Proving Temple's hypothesis for ¹A₁, ³A₁ and ³B₂ in BH₃⁶⁺ (75° rhombus, R = 1.25 bohr)

Two electrons move in the continuum around fixed nuclei: B, H(1), H(2) and H(3) go round a rhombus of side R, whose angle at B is 75°, where R = 1.25. In atomic units Ĥ = h₁ + h₂ + 1/r₁₂, with h = −∇²/2 − 5/r_B − 1/r_H(1) − 1/r_H(2) − 1/r_H(3). Energies omit the nuclear repulsion, 2·1/1.25 + 2·5/1.25 + 1/1.522 + 5/1.983 ≈ 12.778. The point group is C2v, with B at (0, 0, 0.50), H(1) at (0, 0.76, −0.50), H(2) at (0, 0, −1.49) and H(3) at (0, −0.76, −0.50). In each of the sectors ¹A₁ (totally symmetric), ³A₁ and ³B₂ (transforming like y), the levels are E₀ ≤ E₁ ≤ …, with each multiplet counted once. How much repulsion must a bound on E₁ keep for Temple's inequality to bound E₀?

Bounds are rounded outwards (lower ones and ρ down, upper ones up). Gaps and widths come from the printed numbers, and the gaps are rounded up.

For a normalized ψ of K symmetrized correlated Gaussians, λ = ⟨Ĥ⟩ is an upper bound and r = (Ĥ − λ)ψ is the residual. If λ < ρ ≤ E₁, then (Ĥ − E₀)(Ĥ − ρ) ≥ 0, which gives Temple's E₀ ≥ λ − ‖r‖²/(ρ − λ). Even with half its kinetic energy, h is certified to stay above −30. So with T the electrons' kinetic energy and any s > 0, Ĥ + c ≥ (T + s)/2 for c = 60 + s/2. Dividing the product by Ĥ + c discounts the residual's short wavelengths, and gives the weighted bound E₀ ≥ λ − μ(ρ + c)/(ρ − λ) for a certified μ ≥ 2⟨r|(T + s)⁻¹|r⟩. Both norms are rounded up far enough to cover the rounding of λ.

The states of h below −1.4 are counted by the eigenvalues above 1 of its Birman–Schwinger kernel. Expanding that in 2024 Sturmians, with a bound on the rest, shows that eigenvalue number 32 is at most 0.979, so there are only 31: 14×a₁ + 7×b₂ + 7×b₁ + 3×a₂. Gaussian orbitals |i⟩ approximate those, and 2×b₂ + 2×b₁ + 4×a₁ more, marked °, allow for correlation. Bounds on their residuals prove h ≥ Σ eᵢ|i⟩⟨i| − 1.4(1 − P), where P projects on all 39. These are the main ones used below, with their radius about the centre of charge, their mean inverse distance from each kind of centre (which shows where they sit) and their e:

orbital | √⟨r²⟩ | ⟨1/r_B⟩ | ⟨1/r_H(1)⟩ | ⟨1/r_H(2)⟩ | e
1a₁ | 0.598 | 5.00 | 0.81 | 0.51 | −14.617
2a₁ | 0.932 | 1.19 | 1.20 | 0.83 | −6.100
1b₂ | 1.06 | 1.22 | 0.99 | 0.56 | −5.366
3a₁ | 1.4 | 1.33 | 0.59 | 0.40 | −4.647
4a₁ | 1.5 | 0.82 | 0.82 | 1.35 | −3.939
2b₂ | 1.4 | 0.86 | 0.97 | 0.66 | −3.628
5a₁ | 1.7 | 0.72 | 0.74 | 0.52 | −3.057
3b₂ | 2.2 | 0.63 | 0.55 | 0.39 | −2.696
7a₁ | 2.6 | 0.64 | 0.40 | 0.31 | −2.390
8a₁ | 2.1 | 0.64 | 0.63 | 0.79 | −2.324
4b₂ | 2.4 | 0.52 | 0.55 | 0.59 | −2.129
5b₂ | 2.8 | 0.47 | 0.49 | 0.39 | −1.976
13a₁ | 4.3 | 0.38 | 0.27 | 0.22 | −1.467
8b₂° | 1.7 | 1.46 | 1.13 | 0.58 | −0.962
15a₁° | 1.7 | 1.57 | 1.23 | 0.60 | −0.559
9b₂° | 1.8 | 1.75 | 0.85 | 0.48 | −0.251
17a₁° | 1.5 | 2.53 | 1.08 | 0.59 | −0.217
18a₁° | 1.6 | 4.07 | 0.71 | 0.45 | 0.507

Without repulsion a configuration has its bare energy, the sum of its e. A state with an electron outside P is only known to lie above −14.617 − 1.4 = −16.017, a ceiling on every bound from these orbitals. Bazley's projection restores part of the repulsion: by Cauchy–Schwarz, 1/r₁₂ is at least the operator that is (Q r₁₂ Q)⁻¹ on a set Q of configurations and 0 elsewhere, so that replacement lowers every level. A bound is set either by an eigenvalue of the matrix inside Q or by something left outside. Q starts from the lowest two configurations. Each later step adds the lowest one outside if that holds the bound down, and otherwise the one that gains most at that step. The first few give a certificate: with their bare energies D on a diagonal and a rounded matrix M ≥ Q r₁₂ Q, completing squares in D + M⁻¹ − x leaves as many negative ones as there are eigenvalues below x. That is done with the exact M⁻¹ and shown rounded, without terms under 0.0005, and rounding M and x can leave it a little below the table's row for the same configurations. The conclusions use each table's last row, and not these short certificates. Each table also shows how far below λ the two bounds on E₀ fall with that ρ, rounded up.

¹A₁ has 18·19/2 (a₁⊗a₁) + 9·10/2 (b₂⊗b₂) + 9·10/2 (b₁⊗b₁) + 3·4/2 (a₂⊗a₂) = 267 configurations. With K = 128 (31 s), λ = −26.2565328, ‖r‖² = 2.78, s = 20, c = 70 and μ = 2.21×10⁻⁶.

added to Q | its bare energy | ρ set by | ρ | ρ − λ | Temple gap | weighted gap
nothing |  | 1a₁ 2a₁ | −20.717 | 5.5395328 | 0.502 | 0.0000197
(1a₁)² | −14.617 − 14.617 = −29.234 | 1a₁ 2a₁ | −20.717 | 5.5395328 | 0.502 | 0.0000197
1a₁ 2a₁ | −14.617 − 6.100 = −20.717 | Q's matrix | −19.814 | 6.4425328 | 0.432 | 0.0000173
1a₁ 4a₁ | −14.617 − 3.939 = −18.556 | Q's matrix | −19.775 | 6.4815328 | 0.429 | 0.0000172
1a₁ 17a₁° | −14.617 − 0.217 = −14.834 | Q's matrix | −19.767 | 6.4895328 | 0.429 | 0.0000172
1a₁ 8a₁ | −14.617 − 2.324 = −16.941 | Q's matrix | −19.757 | 6.4995328 | 0.428 | 0.0000171
1a₁ 15a₁° | −14.617 − 0.559 = −15.176 | Q's matrix | −19.747 | 6.5095328 | 0.428 | 0.0000171
all 267 |  | Q's matrix | −19.670 | 6.5865328 | 0.423 | 0.0000169

Dropping the repulsion already gives ρ > λ. For the first three, with x = −19.776:

rows of M | rows of M⁻¹, to four decimals | diagonal of D + M⁻¹ − x
0.439  −0.086  −0.041 | 2.3268  0.2047  0.0938 | −7.1312
−0.086  1.130  −0.333 | 0.2047  0.9558  0.1874 | 0.0148
−0.041  −0.333  1.743 | 0.0938  0.1874  0.6117 | 1.8317

The quadratic form is about −7.131(v₁ − 0.029v₂ − 0.013v₃)² + 1.833(v₃ + 0.104v₂)² + 0.0009v₂². Outside Q nothing is below 1a₁ 3a₁ at −19.264, so E₁ ≥ −19.776, against the table's −19.775.

³A₁ has 18·17/2 (a₁⊗a₁) + 9·8/2 (b₂⊗b₂) + 9·8/2 (b₁⊗b₁) + 3·2/2 (a₂⊗a₂) = 228 configurations. With K = 256 (110 s), λ = −19.746233, ‖r‖² = 2.47, s = 20, c = 70 and μ = 8.83×10⁻⁶.

added to Q | its bare energy | ρ set by | ρ | ρ − λ | Temple gap | weighted gap
nothing |  | 1a₁ 3a₁ | −19.264 | 0.482233 | 5.13 | 0.000930
1a₁ 2a₁ | −14.617 − 6.100 = −20.717 | 1a₁ 3a₁ | −19.264 | 0.482233 | 5.13 | 0.000930
1a₁ 3a₁ | −14.617 − 4.647 = −19.264 | 1a₁ 4a₁ | −18.556 | 1.190233 | 2.08 | 0.000382
1a₁ 4a₁ | −14.617 − 3.939 = −18.556 | Q's matrix | −18.362 | 1.384233 | 1.79 | 0.000330
1a₁ 7a₁ | −14.617 − 2.390 = −17.007 | Q's matrix | −18.336 | 1.410233 | 1.76 | 0.000324
1a₁ 18a₁° | −14.617 + 0.507 = −14.110 | Q's matrix | −18.316 | 1.430233 | 1.73 | 0.000320
1a₁ 13a₁ | −14.617 − 1.467 = −16.084 | Q's matrix | −18.299 | 1.447233 | 1.71 | 0.000316
all 228 |  | Q's matrix | −18.263 | 1.483233 | 1.67 | 0.000309

Dropping the repulsion already gives ρ > λ. For the first three, with x = −18.363:

rows of M | rows of M⁻¹, to four decimals | diagonal of D + M⁻¹ − x
1.167  −0.073  −0.309 | 0.9033  0.0642  0.1600 | −1.4507
−0.073  1.115  −0.035 | 0.0642  0.9020  0.0292 | 0.0010
−0.309  −0.035  1.758 | 0.1600  0.0292  0.5975 | 0.4045

The quadratic form is about −1.451(v₁ − 0.044v₂ − 0.110v₃)² + 0.422(v₃ + 0.086v₂)² + 0.0007v₂². Outside Q nothing is below 1a₁ 5a₁ at −17.674, so E₁ ≥ −18.363, against the table's −18.362.

³B₂ has 18·9 (a₁⊗b₂) + 9·3 (b₁⊗a₂) = 189 configurations. With K = 256 (110 s), λ = −18.928517, ‖r‖² = 2.35, s = 20, c = 70 and μ = 8.13×10⁻⁶.

added to Q | its bare energy | ρ set by | ρ | ρ − λ | Temple gap | weighted gap
nothing |  | 1a₁ 2b₂ | −18.245 | 0.683517 | 3.44 | 0.000616
1a₁ 1b₂ | −14.617 − 5.366 = −19.983 | 1a₁ 2b₂ | −18.245 | 0.683517 | 3.44 | 0.000616
1a₁ 2b₂ | −14.617 − 3.628 = −18.245 | Q's matrix | −17.548 | 1.380517 | 1.71 | 0.000309
1a₁ 4b₂ | −14.617 − 2.129 = −16.746 | Q's matrix | −17.531 | 1.397517 | 1.69 | 0.000306
1a₁ 8b₂° | −14.617 − 0.962 = −15.579 | Q's matrix | −17.513 | 1.415517 | 1.67 | 0.000302
1a₁ 5b₂ | −14.617 − 1.976 = −16.593 | Q's matrix | −17.496 | 1.432517 | 1.65 | 0.000298
1a₁ 9b₂° | −14.617 − 0.251 = −14.868 | Q's matrix | −17.492 | 1.436517 | 1.64 | 0.000298
all 189 |  | Q's matrix | −17.476 | 1.452517 | 1.62 | 0.000294

Dropping the repulsion already gives ρ > λ. For the first three, with x = −17.532:

rows of M | rows of M⁻¹, to four decimals | diagonal of D + M⁻¹ − x
1.080  −0.229  −0.028 | 0.9592  0.1527  0.0327 | −1.4918
−0.229  1.512  −0.345 | 0.1527  0.7078  0.1021 | −0.0052
−0.028  −0.345  2.433 | 0.0327  0.1021  0.4259 | 1.2119

The quadratic form is about −1.492(v₁ − 0.102v₂ − 0.022v₃)² + 1.213(v₃ + 0.087v₂)² + 0.0013v₂². Outside Q nothing is below 1a₁ 3b₂ at −17.313, so E₁ ≥ −17.532, against the table's −17.531.

Below, E₀ is enclosed by λ and the smallest gap. Separate Ritz calculations bound E₁ from above. The width of E₀'s enclosure is given relative to the ionization energy (the ion's ground energy, from a separate trial function, less this level's upper bound: −14.610 + 26.256 = 11.646 for ¹A₁, −14.610 + 19.746 = 5.136 for ³A₁, −14.610 + 18.928 = 4.318 for ³B₂).

sector | leading configurations of E₀ → E₁ (uncertified) | E₀ | width | E₁ | E₁ − E₀
¹A₁ | (1a₁)² (98%) → 1a₁ 2a₁ (95%) | [−26.2565497, −26.2565328] | 0.00015% | [−19.67, −19.621] | [6.586, 6.636]
³A₁ | 1a₁ 2a₁ (98%) → 1a₁ 3a₁ (96%) | [−19.746542, −19.746233] | 0.0060% | [−18.263, −18.235] | [1.483, 1.512]
³B₂ | 1a₁ 1b₂ (97%) → 1a₁ 2b₂ (95%) | [−18.928811, −18.928517] | 0.0068% | [−17.476, −17.437] | [1.452, 1.492]

The second Ritz value of ψ's Gaussians, −19.535 in ¹A₁, is above E₁ and would be a false ρ. The lowest triplet is ³A₁, as the same methods give ³B₂ ≥ −18.928811, ³B₁ ≥ −18.588 and ³A₂ ≥ −16.951.